Is Seidl's plan optimal for four electrons with a softened Coulomb repulsion?

On a continuous line, the unit cells from x = 0 to 11 have constant densities ρ = A 0.2, B 0.55, C 0.3, D 0.2, E 0.35, F 0.25, G 0.55, H 0.5, J 0.45, K 0.2, L 0.45. Pairs at distance d repel with w = 1/√(d² + 12.25). V is the least mean repulsion of any plan, a joint distribution of the 4 positions with density ρ.

Bounds on V are rounded outwards (lower ones down, upper ones up), and percentages come from the printed numbers. Numbers after “at least” are rounded down, and those after “within” up, as is the constant κ.

With ∫xρ = 23.1 and ∫x²ρ ≈ 172.13, the mean d² of a pair is at most (2/3)(172.13 − 533.61/4) ≈ 25.8, which would need a fixed centre of mass. As w is falling and convex in d², V ≥ 0.972.

The running totals of ρ are 0.2, 0.75, 1.05, 1.25, 1.6, 1.85, 2.4, 2.9, 3.35, 3.55, 4. Seidl's plan puts particles where they reach t, t + 1, t + 2 and t + 3, for t uniform in (0, 1), moving linearly through
t | positions | repulsion, at the unrounded positions
0 | 0, 2.83, 6.27, 8.22 | 1.082
0.05 | 0.25, 3, 6.36, 8.33 | 1.092
0.2 | 1, 3.75, 6.64, 8.67 | 1.127
0.25 | 1.09, 4, 6.73, 8.78 | 1.130
0.35 | 1.27, 4.29, 6.91, 9 | 1.129
0.4 | 1.36, 4.43, 7, 9.25 | 1.120
0.55 | 1.64, 4.86, 7.3, 10 | 1.092
0.6 | 1.73, 5, 7.4, 10.11 | 1.092
0.75 | 2, 5.6, 7.7, 10.44 | 1.095
0.85 | 2.33, 6, 7.9, 10.67 | 1.107
0.9 | 2.5, 6.09, 8, 10.78 | 1.110
1 | 2.83, 6.27, 8.22, 11 | 1.115
Integrating over t gives V ≤ 1.107607. The plan would be optimal if w were convex in d, but w is concave below d ≈ 2.47. The tangent at d = 4.46 stays under w down to 0, and using it on that stretch makes w convex and gives V ≥ 1.086917. The two differ because neighbours come within 1.90.

A plan on cell centres becomes a continuous one, with the same distances, when all particles slide together across their cells. This one gives V ≤ 1.1090:
probability | cells | d | repulsion, rounded
0.05 | ADGJ | 3, 6, 8, 3, 5, 2 | 0.2169305 + 0.1439632 + 0.1145197 + 0.2169305 + 0.1638464 + 0.2480695 = 1.1042598
0.15 | ADHJ | 3, 7, 8, 4, 5, 1 | 0.2169305 + 0.1277753 + 0.1145197 + 0.1881442 + 0.1638464 + 0.2747211 = 1.0859372
0.2 | BEHK | 3, 6, 8, 3, 5, 2 | 0.2169305 + 0.1439632 + 0.1145197 + 0.2169305 + 0.1638464 + 0.2480695 = 1.1042598
0.05 | BEHL | 3, 6, 9, 3, 6, 3 | 0.2169305 + 0.1439632 + 0.1035561 + 0.2169305 + 0.1439632 + 0.2169305 = 1.0422740
0.1 | BEJJ | 3, 7, 7, 4, 4, 0 | 0.2169305 + 0.1277753 + 0.1277753 + 0.1881442 + 0.1881442 + 0.2857143 = 1.1344838
0.2 | BFGL | 4, 5, 9, 1, 5, 4 | 0.1881442 + 0.1638464 + 0.1035561 + 0.2747211 + 0.1638464 + 0.1881442 = 1.0822584
0.05 | CCHJ | 0, 5, 6, 5, 6, 1 | 0.2857143 + 0.1638464 + 0.1439632 + 0.1638464 + 0.1439632 + 0.2747211 = 1.1760546
0.05 | CFHL | 3, 5, 8, 2, 5, 3 | 0.2169305 + 0.1638464 + 0.1145197 + 0.2480695 + 0.1638464 + 0.2169305 = 1.1241430
0.15 | CGGL | 4, 4, 8, 0, 4, 4 | 0.1881442 + 0.1881442 + 0.1145197 + 0.2857143 + 0.1881442 + 0.1881442 = 1.1528108

For a lower bound, take any plan and round each coordinate up or down at random, independently and without bias, to a mesh of spacing h. That adds a variance of h²/6 on average, so if w″ ≤ κ the repulsion rises by at most κh²/6 for each pair, or κh² in all. Here w″ peaks at d² = 18.375, and κ = 0.00473 suffices. Whatever the plan, each cell's weight goes equally to its ends, giving node occupations m. So for any potential u on the nodes, the rounded plan costs at least the mesh bound, Σmu + min(repulsion − Σu), minimized over all their configurations. For h = 1, with an optimal u rounded:
x = 0, 1, 2, 3, 4, 5, 6, 7, 8, 9, 10, 11: m = 0.1, 0.375, 0.425, 0.25, 0.275, 0.3, 0.4, 0.525, 0.475, 0.325, 0.325, 0.225; u = 0, 0.0559, 0.1156, 0.1675, 0.1874, 0.2118, 0.2319, 0.2234, 0.2035, 0.1534, 0.0892, 0.0272
Rounded down, Σmu is 0.61871 and the minimum is 0.48412, with particles at 0, 4, 7 and 9.

Finer meshes, with upper bounds from sliding plans across cells of side h (the best of which stands for V in gap/V), give
h | nodes | mesh bound | κh², rounded up | V ≥ | V ≤ | gap/V | time
1 | 12 | 1.1028 | 0.0048 | 1.0980 | 1.1090 | 1.0% | 0.02 s
1/2 | 23 | 1.10401 | 0.00119 | 1.10282 | 1.10553 | 0.25% | 0.04 s
1/4 | 45 | 1.10443 | 0.00030 | 1.10413 | 1.10481 | 0.062% | 0.2 s
1/8 | 89 | 1.104539 | 0.000074 | 1.104465 | 1.104641 | 0.016% | 2 s

In the finest mesh plan, particles can coincide, and the centre of mass has variance 0.29, against 0.61 in Seidl's. A particle's mean distance to its nearest neighbour, by its cell, is (uncertified)
cell | A | B | C | D | E | F | G | H | J | K | L
Seidl's plan | 2.76 | 3.16 | 3.45 | 2.76 | 2.56 | 2.15 | 2.01 | 2.23 | 2.00 | 2.40 | 2.75
mesh plan | 3.19 | 3.60 | 1.91 | 2.62 | 2.73 | 1.87 | 1.02 | 1.86 | 0.88 | 2.46 | 3.46

The best of these bounds are 1.104465 ≤ V ≤ 1.104641, so Seidl's plan is too high by at least 0.26%. Changing the range in w = 1/√(d² + s), and taking the better of the mesh h = 1/8 and the bounds from Seidl's plan:
s | V ≥ | V ≤ | Seidl's plan | which is
1 | 1.5627 | 1.5628 | 1.5628 | optimal, as the tangent at d = 1.28 leaves w unchanged at all its distances
4 | 1.37523 | 1.37559 | 1.37559 | within 0.027%, but not proved optimal
30.25 | 0.84716 | 0.84723 | 0.85285 | too high by at least 0.66%
110.25 | 0.51951 | 0.51954 | 0.52180 | too high by at least 0.43%